Ground-state bootstrap of a circuit of four Josephson junctions on three islands

Superconducting islands 1, 2 and 3 and the ground, 0, are joined by the junctions 1–3, 2–0, 2–3 (flux phase π) and 3–0. A junction of the default area, 1, has capacitance C and Josephson energy 2, in units of e²/2C. A further capacitance C joins each of 1–0, 2–0 and 3–0. H = 4nᵀc⁻¹n + V, where c is the capacitance matrix in units of C, nⱼ = −i ∂/∂φⱼ counts Cooper pairs, with no cut-off, and
  V = −2 cos φ₂ − 2 cos φ₃ − 2 cos(φ₁ − φ₃) + 2 cos(φ₂ − φ₃).
Bound the ground energy E₀ on both sides.

Bounds, including derived ones, are rounded outwards (lower ones down, upper ones up). Gaps and growth factors come from the printed numbers.

Here c = [2, 0, −1; 0, 3, −1; −1, −1, 4], so the charging energy is (44n₁² + 8n₁n₂ + 24n₁n₃ + 28n₂² + 16n₂n₃ + 24n₃²)/19. The ground state is invariant under (φ₁, φ₂, φ₃) → (−φ₁, −φ₂, −φ₃). For an angle θ, write i[H, θ] = 2κm with [θ, m] = i, and V′ = i[m, V]. The stationarity of m sin tθ is the recursion 2κt⟨m cos tθ m⟩ = ⟨V′ sin tθ⟩ − ½κt³⟨cos tθ⟩. For instance, at t = 1:
  θ = φ₁ − φ₃: κ = 44/19, m = (8n₁ − n₂ − 3n₃)/11, V′ = (−2 sin φ₂ − 6 sin φ₃ + 22 sin(φ₁ − φ₃) − 4 sin(φ₂ − φ₃))/11
    ⟨m cos θ m⟩ = (209 + 57⟨cos φ₁⟩ − 242⟨cos(φ₁ − φ₃)⟩ − 38⟨cos(φ₁ − φ₂)⟩ + 19⟨cos(φ₁ + φ₂ − φ₃)⟩ − 57⟨cos(φ₁ − 2φ₃)⟩ − 19⟨cos(φ₁ − φ₂ − φ₃)⟩ − 209⟨cos(2φ₁ − 2φ₃)⟩ + 38⟨cos(φ₁ + φ₂ − 2φ₃)⟩)/968
  θ = φ₂: κ = 28/19, m = (n₁ + 7n₂ + 2n₃)/7, V′ = (14 sin φ₂ + 4 sin φ₃ − 2 sin(φ₁ − φ₃) − 10 sin(φ₂ − φ₃))/7
    ⟨m cos θ m⟩ = (133 − 98⟨cos φ₂⟩ − 95⟨cos φ₃⟩ − 133⟨cos 2φ₂⟩ − 38⟨cos(φ₂ + φ₃)⟩ + 38⟨cos(φ₂ − φ₃)⟩ + 19⟨cos(φ₁ + φ₂ − φ₃)⟩ − 19⟨cos(φ₁ − φ₂ − φ₃)⟩ + 95⟨cos(2φ₂ − φ₃)⟩)/392

For a real periodic F, H is the local energy ε = (H exp F)/exp F plus a positive form in the operators ∂ⱼ − ∂ⱼF. Take
  F = 0.5 cos φ₂ + 0.6 cos φ₃ + 0.5 cos(φ₁ − φ₃) − 0.5 cos(φ₂ − φ₃)
  ∂₁F = −0.5 sin(φ₁ − φ₃)
  ∂₂F = −0.5 sin φ₂ + 0.5 sin(φ₂ − φ₃)
  ∂₃F = −0.6 sin φ₃ + 0.5 sin(φ₁ − φ₃) − 0.5 sin(φ₂ − φ₃)
  ε = (−891 − 180 cos φ₁ − 960 cos φ₂ − 930 cos φ₃ − 800 cos(φ₁ − φ₃) + 100 cos(φ₁ − φ₂) + 175 cos 2φ₂ + 120 cos(φ₂ + φ₃) + 880 cos(φ₂ − φ₃) + 216 cos 2φ₃ − 50 cos(φ₁ + φ₂ − φ₃) + 180 cos(φ₁ − 2φ₃) + 50 cos(φ₁ − φ₂ − φ₃) − 250 cos(2φ₂ − φ₃) − 240 cos(φ₂ − 2φ₃) + 275 cos(2φ₁ − 2φ₃) − 100 cos(φ₁ + φ₂ − 2φ₃) + 225 cos(2φ₂ − 2φ₃))/950
A sum of squares proves ε ≥ −2.77, so E₀ ≥ −2.77.

At level L, an operator O combines products of up to L of V's exponentials, and of up to L − 1 with one nⱼ. Every state has ⟨O†O⟩ ≥ 0, and the ground state is stationary and has ⟨O†[H, O]⟩ ≥ 0 too. The least and greatest ⟨H⟩ that they allow bound E₀, by exactly checked semidefinite duals. The gap is from the lower bound to the best trial energy, relative to the energy gained from V, −E₀ ≈ 2.13.

L | operators | lower, from ⟨O†O⟩ alone | lower | upper | gap | seconds
1 | 12 | −2.69 | −2.43 | none | 0.14 | 0.06
2 | 62 | −2.168 | −2.1339 | −1.09 | 0.0026 | 5

Trial states give E₀ ≤ −1.48 (a product state) and E₀ ≤ −2.1284 (all |nⱼ| ≤ 9). The bootstrap's upper bound can't pass about −1.79, the ground energy with n shifted by (0.5, 0.5, 0), whose commutators are the same. With constraints left out at level 2:

restriction | lower | distance from the best trial energy grows by
only multiples of one term's angle | −2.143 | ×2.7
⟨O†[H, O]⟩ ≥ 0 only at level 1, stationarity kept | −2.166 | ×6.8
no product of two exponentials | −2.189 | ×11
no new operator uses φ₁ − φ₃ | −2.26 | ×24
no new operator uses φ₂ | −2.159 | ×5.6

The constraints bound other means too. The last two columns are uncertified.

mean of | certified at level 2, with ⟨H⟩ ≤ the trial energy | an optimum of ⟨O†O⟩ ≥ 0 at level 1 | product state
cos(φ₁ − φ₃) | [0.564, 0.611] | 0.63 | 0.36
cos φ₂ | [0.284, 0.377] | 0.39 | 0.36
cos(φ₂ − φ₃) | [−0.241, −0.161] | −0.30 | 0.092
cos φ₃ | [0.389, 0.482] | 0.44 | 0.64
n₁² | [0.194, 0.239] | 0.17 | 0.14
n₁n₂ | [−0.0039, 0.0061] | −0.0017 | 0 within 10⁻⁴
n₃² | [0.378, 0.437] | 0.33 | 0.41

O = 0.8 sin φ₂ − sin φ₃ − 0.1 sin(φ₁ − φ₃) + 0.5 sin(φ₂ − φ₃) has zero mean, ⟨O[H, O]⟩ ≤ 1.554 and ⟨O²⟩ ≥ 1.74, so E₁ − E₀ ≤ 0.894 (diagonalization gives 0.740). With a flux phase of 0 on junction 2–3 instead, level 2 and a trial state put E₀ in [−3.9142, −3.9054], lower by at least 1.77. The harmonic approximation min V + ½Σω, with min V ≈ −5 and ω ≈ 1.70, 2.35, 3.18, gives −1.385, which is provably too high.